Moment hierarchy for the spin-1 Heisenberg model on the kagome lattice with fully connected hexagons, J = (1, 1, 1)

Spins 1 sit on the infinite kagome lattice with fully connected hexagons. Its 2D cell has three sites (A1 to A3), and A2(0,−1) is A2 shifted by (0,−1) cells. Each cell's 15 bonds form three symmetry classes:
class 1, J₁ = 1: A1–A2, A1–A2(0,−1), A1–A3, A1–A3(1,−1), A2–A3, A2–A3(1,0) (making a connected net)
class 2, J₂ = 1: A1–A2(−1,0), A1–A2(1,−1), A1–A3(1,0), A1–A3(0,−1), A2–A3(0,1), A2–A3(1,−1) (second neighbours, making separate nets)
class 3, J₃ = 1: A1–A1(1,0), A2–A2(1,−1), A3–A3(0,1) (diameters of the hexagons, making chains)
H = Σ J Sᵢ·Sⱼ counts each bond once, with ħ = 1. Bound the ground-state energy per site, e.

Bounds and proved ranges are rounded outwards (lower ends down, upper ends up), and a tiny safety margin can shift even round values. Gaps and percentages come from the printed numbers.

Let c₁, c₂, c₃ be the means of ⟨S·S⟩ over each class. Then e = 2c₁ + 2c₂ + c₃. Adding angular momenta shows 6c₁ + 6c₂ + 3c₃ ≥ −6 on a 6-site simplex (A1, A3, A1(−1,0), A2(−1,0), A2(0,−1), A3(0,−1)). Multiplying by 1/3 gives e ≥ −2.0000.

Any state bounds e from above. These repeat a unit along the given cell vectors, perhaps with commuting or disjoint gates on top, so that interval arithmetic can evaluate them on the infinite lattice.
optimized unit | repeated by | e ≤
three unentangled spins | (1,0) (0,1) | −1 + 10⁻⁶
three spins with 15 commuting gates exp(−iθSᶻSᶻ), one a bond, in local axes | (1,0) (0,1) | −1.3331
one 9-site cluster | (1,1) (1,−2) | −1.3945
one 10-site and one 8-site cluster joined by six 3-site gates | (3,−3) (1,1) | −1.4720

The matrix ⟨P†Q⟩ over any list of operators is positive semidefinite in every state. A ground state averaged over symmetries keeps its energy, so entries can be equated under translations and 12 point operations, and many vanish or coincide by spin symmetries and time reversal. Optimizing over the remaining entries, or moments, is a semidefinite program, whose dual certificate is verified in interval arithmetic. The list is centred on A1, with 1 included, and reach is the sum of an operator's sites' distances from the centre, in bonds. For example, with A1, A2, A2(−1,0) as sites 0 to 2, the matrix's real part, summed over components, includes
P \ Q | S₀ | S₁ | S₂ | iS₀×S₁ | iS₀×S₂
S₀ | 2 | c₁ | c₂ | −c₁ | −c₂
S₁ | c₁ | 2 | ⟨S₁·S₂⟩ | c₁ | 0
S₂ | c₂ | ⟨S₁·S₂⟩ | 2 | 0 | c₂
iS₀×S₁ | −c₁ | c₁ | 0 | 4 − c₁ − ⟨(S₀·S₁)²⟩ | 2⟨S₁·S₂⟩ − Re⟨(S₀·S₁)(S₀·S₂)⟩
iS₀×S₂ | −c₂ | 0 | c₂ | 2⟨S₁·S₂⟩ − Re⟨(S₀·S₁)(S₀·S₂)⟩ | 4 − c₂ − ⟨(S₀·S₂)²⟩

rung | operators added (how many) | moments | e ≥ | relative gap to −1.4720 | uncertified c₁, c₂, c₃ | seconds
1 | Sᵢ to reach 1 (11) | 9 | −2.0001 | 36% | −0.32, −0.45, −0.46 | <0.1
2 | Sᵢ to reach 4 (155) | 111 | −2.0001 | 36% | −0.32, −0.45, −0.46 | 0.2
3 | Sᵢ·Sⱼ on bonds to reach 3 (78) | 336 | −2.0001 | 36% | −0.33, −0.45, −0.45 | 0.3
4 | Sᵢ×Sⱼ on bonds to reach 2 (32) | 441 | −1.7523 | 19% | −0.24, −0.43, −0.41 | 1
5 | rank-2 SᵢSⱼ on bonds to reach 2 (32) | 441 | −1.7522 | 19% | −0.24, −0.43, −0.41 | 1
6 | products of spins two steps apart to reach 2 (159) | 1371 | −1.7433 | 18% | −0.24, −0.44, −0.38 | 3
7 | Sᵢ to reach 5 (239); Sᵢ·Sⱼ on bonds to reach 6 (374); Sᵢ×Sⱼ on bonds to reach 4 (158); rank-2 SᵢSⱼ on bonds to reach 5 (252) | 6664 | −1.7432 | 18% | −0.24, −0.44, −0.38 | 180
Rank 2 is the symmetric traceless part of the tensor product, and pairs two steps apart get all three products.

Starting from rung 6's −1.7433, each group of operators is either dropped or extended by one shell, and the extensions' gains were used to choose rung 7:
operators | e ≥ if dropped | next reach (how many) | moments | e ≥ if extended
Sᵢ | −1.9214 | 5 (239) | 1429 | −1.7433
Sᵢ·Sⱼ on bonds | −1.8015 | 4 (158) | 1971 | −1.7433
Sᵢ×Sⱼ on bonds | −1.8064 | 3 (78) | 1814 | −1.7433
rank-2 SᵢSⱼ on bonds | −1.7434 | 3 (78) | 1814 | −1.7433
products of spins two steps apart | −1.7522 | not run | – | –
Dropping Sᵢ costs most, 0.1781 or 66% of that rung's gap.

Rung 7 raises the −2.0000 worked out above to −1.7432, with a separate certificate that isn't printed. So −1.7432 ≤ e ≤ −1.4720, which is 0.4720 to 0.7432 below the unentangled state's −1. Minimizing and maximizing a mean under rung 6 and e ≤ −1.4720 bounds it too.
symmetry-averaged mean | rung 7, uncertified | best trial state | proved range
c₁ | −0.238 | −0.244 | −0.769 to 0.491
c₂ | −0.442 | −0.405 | −0.791 to 0.498
c₃ | −0.383 | −0.174 | −1.449 to 0.937
S·S on A1–A1(0,1) (2 steps) | 0.118 | not run | −0.582 to 0.925
S·S on A1–A2(1,0) (2 steps) | 0.081 | not run | −0.509 to 0.557
S·S on A1–A1(1,−2) (3 steps) | −0.057 | not run | ≥ −1.583
S·S on A1–A1(0,2) (3 steps) | −0.026 | not run | not run
S·S on A1–A1(1,−3) (4 steps) | 0.016 | not run | not run

At other values of the spin S, rung 6 and a state with commuting gates, its repeating unit and angles chosen afresh for each row, give these bounds, beside the rung's uncertified means, all divided by S²:
S | e/S² ≥ | e/S² ≤ | relative gap | c₁ | c₂ | c₃ | S·S on A1–A1(0,1)
1/2 | −2.4093 | −1.6526 | 46% | −0.33 | −0.60 | −0.53 | 0.14
3/2 | −1.5073 | −1.2229 | 23% | −0.20 | −0.39 | −0.33 | 0.10
2 | −1.3856 | −1.1674 | 19% | −0.18 | −0.36 | −0.30 | 0.10
5/2 | −1.3111 | −1.1340 | 16% | −0.17 | −0.35 | −0.28 | 0.09
3 | −1.2608 | −1.1117 | 13% | −0.16 | −0.34 | −0.27 | 0.09